A bulk exciton with Rashba coupling in both bands

In effective atomic units, H = ½p² + 0.25(σ_xp_y − σ_yp_x) + 0.1(τ_xp_y − τ_yp_x) − 1/r describes the relative motion at zero total momentum, with Pauli matrices σ and τ for the two carriers and no exchange. Enclose E, the lowest level with J_z = L_z + (σ_z + τ_z)/2 = 2 and even parity in z, in the 3D continuum.

Bounds are rounded outwards (lower ones down, upper ones up). Gaps and percentages come from the printed numbers.

Without the attraction, H₀ has the lowest band ½p² − √((0.35p_y)² + (0.35p_x)²). Its minimum is at |p| = 0.35, where the energy is E₀ = −0.35²/2 = −0.06125.

Absorbing the coupling into a matrix gauge field costs at most (0.1225 + 0.1225)/2, so the diamagnetic inequality gives E ≥ −0.5 − 0.1225 = −0.6225. Giving 0.29p² to the attraction puts its lowest level in this sector, n = 2, at −0.125/0.58. Then the band of H₀ − 0.29p² starts at −0.35²/0.84 = −7/48. Together, E ≥ −0.3614. From above, the trial function r e^(−λr) with nℓ, m, spin = 2p, 1, ↑↑ has ⟨H⟩ = 0.5λ² − 0.5λ, and λ = 0.5 gives E ≤ −0.125.

To prove E ≥ ε, show that H − ε has no negative eigenvalue. For a share t of the kinetic energy, write H − ε = [t(p² + λ²)/2 − 1/r] + W. The bracket is diagonal in the Sturmians, which are Coulomb functions with the common exponent λ and ⟨1/r⟩ = 1. Its entries are tλn − 1, with n = radial nodes + ℓ + 1, so only the first few are negative. If W ≥ 0, then W ≥ WP(PWP)⁻¹PW for any projector P (Aronszajn), and with P on a few Sturmians that leaves a finite matrix. For one function φ, with w = ⟨s, Wφ⟩ on each Sturmian s, the determinant changes sign, so that one negative eigenvalue is lifted, if ⟨φ, Wφ⟩ + Σw²/(tλn − 1) < 0. Sturmians left out of a table have w = 0.

Take t = 0.56, λ = 0.7 and ε = −0.281. Then the band of H₀ − 0.28p² starts at −0.35²/0.88 = −49/352. That is at least ε + tλ²/2 = −0.1438, so W ≥ 0. For the single Sturmian φ with nℓ, m, spin = 2p, 1, ↑↑,
  Wφ = [0.616/r + 0.036 + 0.25(σ_xp_y − σ_yp_x) + 0.1(τ_xp_y − τ_yp_x)]φ.
The table has each operator's element between s and φ at λ = 1. By scaling, w is their sum with the weights 0.036/0.7 ≈ 0.051429, 0.25 and 0.1, plus 0.616 for s = φ.
s (nℓ, m, spin) | overlap | σ_xp_y − σ_yp_x | τ_xp_y − τ_yp_x | w | tλn − 1 | w²/(tλn − 1)
2p, 1, ↑↑ | 2 | 0 | 0 | 0.71886 | −0.216 | −2.3924
3p, 1, ↑↑ | −1 | 0 | 0 | −0.051429 | 0.176 | 0.015028
3d, 2, ↑↓ | 0 | 0 | −2 | −0.20000 | 0.176 | 0.22727
3d, 2, ↓↑ | 0 | −2 | 0 | −0.50000 | 0.176 | 1.4205
The last column and ⟨φ, Wφ⟩ = 0.71886 add up to −0.011 < 0. That lifts the bracket's only negative entry, so E ≥ −0.281.

A mixture φ = Σ c·s does better, at t = 0.5, λ = 0.7 and ε = −0.247. Then the band of H₀ − 0.25p² starts at −0.35²/1 = −0.1225. That covers ε + tλ²/2 = −0.1245. With ⟨X⟩ for ⟨s, Xφ⟩ at λ = 0.7,
  w = ⟨s, Wφ⟩ = 0.35·n·c + 0.002⟨1⟩ + 0.25⟨σ_xp_y − σ_yp_x⟩ + 0.1⟨τ_xp_y − τ_yp_x⟩.
s (nℓ, m, spin) | c | ⟨1⟩ | ⟨σ_xp_y − σ_yp_x⟩ | ⟨τ_xp_y − τ_yp_x⟩ | w | tλn − 1 | w²/(tλn − 1)
2p, 1, ↑↑ | 20 | 57.14 | −18.00 | −6.000 | 9.014 | −0.3 | −270.8
3p, 1, ↑↑ | 0 | −28.57 | 0 | 0 | −0.05714 | 0.05 | 0.065
3d, 2, ↑↓ | 3 | 12.86 | 0 | −40.00 | −0.8243 | 0.05 | 13.59
3d, 2, ↓↑ | 9 | 38.57 | −40.00 | 0 | −0.4729 | 0.05 | 4.473
4p, 1, ↑↑ | 0 | 0 | 5.692 | 1.897 | 1.613 | 0.4 | 6.504
4d, 2, ↑↓ | 0 | −5.249 | 0 | 0 | −0.01050 | 0.4 | 2.8e-4
4d, 2, ↓↑ | 0 | −15.75 | 0 | 0 | −0.03150 | 0.4 | 0.0025
4f, 3, ↓↓ | 0 | 0 | −9.000 | −27.00 | −4.950 | 0.4 | 61.26
4f, 1, ↑↑ | 0 | 0 | −6.971 | −2.324 | −1.975 | 0.4 | 9.752
Here Σ cw = 173.6 and the last column sums to −175.2. Their total is negative, so E ≥ −0.247.

Now P takes all Sturmians with n ≤ N. The upper bound is Rayleigh–Ritz's in the same shells, with its own λ, and both are checked in interval arithmetic.
N | functions | λ | t | lower | upper | gap/binding | seconds, given λ
2 | 1 | 0.75 | 0.53 | −0.280 | −0.12 | 0.92 | 0.01
3 | 4 | 0.7 | 0.5 | −0.2454 | −0.212 | 0.19 | 0.007
4 | 9 | 0.7 | 0.48 | −0.2376 | −0.2337 | 0.022 | 0.008
6 | 25 | 0.7 | 0.48 | −0.236058 | −0.235990 | 3.9e-4 | 0.009
8 | 49 | 0.7 | 0.48 | −0.23603641 | −0.23603550 | 5.2e-6 | 0.01
11 | 100 | 0.7 | 0.48 | −0.2360361405 | −0.2360361393 | 6.9e-9 | 0.03
The binding energy obeys 0.1747861393 ≤ E₀ − E ≤ 0.1747861405, and relative gaps use its lower end. The earlier lower bounds fall short of the best upper one by 221% (diamagnetic inequality), 72% (shared kinetic energy), 26% (one-function projection) and 6.3% (mixture).

Perturbation theory from −1/8 adds −0.145 (ℓ = 2) at second order. Its total, −0.2700, is below the best lower bound by 19% of the binding energy.

Keeping only the lowest angular momenta, at N = 6 and the same λ, with t searched afresh:
max ℓ | its weight in ψ at N = 11 (uncertified) | lower | upper
1 | 0.5107 | −0.277 | −0.12
2 | 0.3866 | −0.2451 | −0.213
3 | 0.0959 | −0.2371 | −0.2346
4 | 0.0057 | −0.23618 | −0.23576

The best Ritz function's moments (uncertified), with the first trial's in brackets, are ⟨1/r⟩ ≈ 0.279 (0.250), ⟨r⟩ ≈ 4.38 (5.00), ⟨σ_xp_y − σ_yp_x⟩ ≈ −0.573 (0), ⟨τ_xp_y − τ_yp_x⟩ ≈ −0.493 (0), ⟨σ_z⟩ ≈ 0.304 (1.00) and ⟨σ·τ⟩ ≈ 0.950 (1.00).

Varying a factor on the coupling:
factor | E₀ | binding at least | at most
0.3 | −0.005513 | 0.13187 | 0.13188
0.7 | −0.03001 | 0.15432 | 0.15433
1 | −0.06125 | 0.17478 | 0.17479
1.4 | −0.1201 | 0.20307 | 0.20308

The sector's lowest level of H + g(σ_xp_y − σ_yp_x) is concave in g, and its slope is the mean ⟨σ_xp_y − σ_yp_x⟩. So the chords between lower bounds at ±g and E ≤ −0.2360361393 enclose that mean.
g | lower at g | lower at −g | mean ≥ | ≤
0.07 | −0.2786453506 | −0.1985707875 | −0.609 | −0.535
0.007 | −0.2400752406 | −0.2320479738 | −0.5771 | −0.5697
0.0008 | −0.2364951847 | −0.2355777615 | −0.57381 | −0.57297